Cluster expansion of a lattice gas on the bcc lattice: how to share the energy among clusters

The infinite bcc lattice consists of the integer points (x, y, z) with all three coordinates even or all odd, with metric R² = x² + y² + z². Each site has an occupation n = 0 or 1, and H = Σ V nᵢnⱼ + Σ W nᵢnⱼnₖ + Σ Y nᵢnⱼnₖnₗ − Σ μ nᵢ, counting each pair once, with couplings labelled by symmetry class. W₁ acts on every image of the triangle (0,0,0), (2,0,0), (1,1,1) (12 per site). W₂ acts on every image of the triangle (0,0,0), (2,2,0), (1,1,1) (12 per site). W₃ acts on every image of the straight row (0,0,0), (1,1,1), (2,2,2) (4 per site). Y acts on every image of the tetrahedron (0,0,0), (2,0,0), (1,−1,1), (1,1,1) (6 per site).

class | R² | example | pairs per site
1 | 3 | (0,0,0) to (1,1,1) | 4

Bound the ground-state energy per site, E₀, for (V₁, W₁, W₂, W₃, Y, μ) = (8, −3, 1, 1, −1, 6), (3, 1, −1, 1, 1, 18) and (5, −1, 1, −1, 3, 49).

Lower bounds given as decimals are rounded down. Gaps come from the printed bounds.

With spatial averages θ = ⟨n⟩, P = ⟨nᵢnⱼ⟩, T = ⟨nᵢnⱼnₖ⟩ and U = ⟨nᵢnⱼnₖnₗ⟩, the energy per site is E = 4V₁P₁ + 12W₁T₁ + 12W₂T₂ + 4W₃T₃ + 6YU − μθ. If a cluster's energy ε averages to E over its symmetry images, then E₀ ≥ min ε. Equal shares divide each coefficient by the number of such terms in the cluster. Optimized shares, from a linear program, move weight between terms that are congruent under the lattice's symmetries. Consistent marginals also allow differences of congruent products that are not in H, which average to zero too. Every bound is checked exactly on all states. The clusters need not be nested, and a site's letter also stands for its value.

sites | cluster | terms in θ, P₁, T₁, T₂, T₃, U | states up to symmetry
7 | a (1,1,−1), b (0,0,0), c (2,0,0), d (2,2,0), e (1,−1,1), f (1,1,1), g (0,0,2) | 7, 10, 13, 6, 1, 4 | 72
10 | a (1,−1,−1), b (1,1,−1), c (0,0,0), d (2,0,0), e (0,2,0), f (2,2,0), g (1,−1,1), k (1,1,1), l (0,0,2), m (2,0,2) | 10, 16, 28, 14, 2, 10 | 336
13 | a (0,0,0), b (2,0,0), c (0,2,0), d (2,2,0), e (1,−1,1), f (−1,1,1), g (1,1,1), k (3,1,1), l (1,3,1), m (0,0,2), o (2,0,2), p (0,2,2), r (2,2,2) | 13, 24, 44, 28, 4, 16 | 708

For (8, −3, 1, 1, −1, 6), take particles only where x ≡ 0 mod 2 (2-site cell, B2 order). Its moments (θ, P₁, T₁, T₂, T₃, U) are (1/2, 0, 0, 0, 0, 0), so E₀ ≤ −3. The table gives a lowest state of each cluster under equal shares, and its lower bounds. Gaps, in brackets, are relative to the ordering energy (a uniformly random configuration’s energy minus this one’s), 17/8 + 3 = 41/8. Consistent marginals gain nothing over optimized shares on these clusters.

sites | lowest state | equal | optimized
7 | 1110111 | −3.736 (14%) | −3
10 | 1111001111 | −27/7 (17%) | −3
13 | 1111000001111 | −48/13 (14%) | −3

So E₀ = −3. On 7 sites equal shares pick 1110111, which, averaged over the cluster's symmetries, gives ⟨b⟩ = 1 but ⟨d⟩ = 1/2, although these are congruent.

For (3, 1, −1, 1, 1, 18), take vacancies only where x + y + z ≡ 0 mod 4 (4-site cell, D0₃ order). Its moments are (3/4, 1/2, 1/4, 1/2, 1/4, 0), so E₀ ≤ −19/2. Gaps, in brackets, are relative to the ordering energy, −41/8 + 19/2 = 35/8. Consistent marginals gain nothing over optimized shares on these clusters.

sites | lowest state | equal | optimized
7 | 1111101 | −12.537 (69%) | −19/2
10 | 0011110011 | −54/5 (30%) | −19/2
13 | 1111110111111 | −11.109 (37%) | −19/2

So E₀ = −19/2. On 7 sites equal shares pick 1111101, which gives ⟨abd⟩ = 1 but ⟨bdf⟩ = 0.

For (5, −1, 1, −1, 3, 49), take vacancies only at (0,0,0), (2,0,0), (0,2,0), with periods (2,2,2), (2,−2,2), (−2,2,2) (8-site cell, space group Im-3m). Its moments are (5/8, 1/4, 1/8, 1/8, 1/4, 0), so E₀ ≤ −213/8. Gaps, in brackets, are relative to the ordering energy, −151/8 + 213/8 = 31/4. An entry “same” repeats the bound to its left.

sites | lowest state | equal | optimized | marginals
7 | 1001111 | −427/13 (80%) | −82/3 (9.1%) | same
10 | 1011110011 | −1128/35 (72%) | −213/8 | same
13 | 1111010101111 | −31.494 (63%) | −507/19 (0.76%) | −213/8

So E₀ = −213/8. On 7 sites equal shares pick 1001111, which gives ⟨abf⟩ = 0 but ⟨adf⟩ = 1. On 13 sites optimized shares still allow 0001111111000 (4/19), 0011111111100 (4/19), 0110111110110 (2/19), 1111001001111 (3/19) and 1111010101111 (6/19), which give ⟨adegk⟩ = 1/19 but ⟨abcef⟩ = 0.

The linear programs for the two largest clusters took 0.2 s on 10 sites and 0.5 s on 13 sites.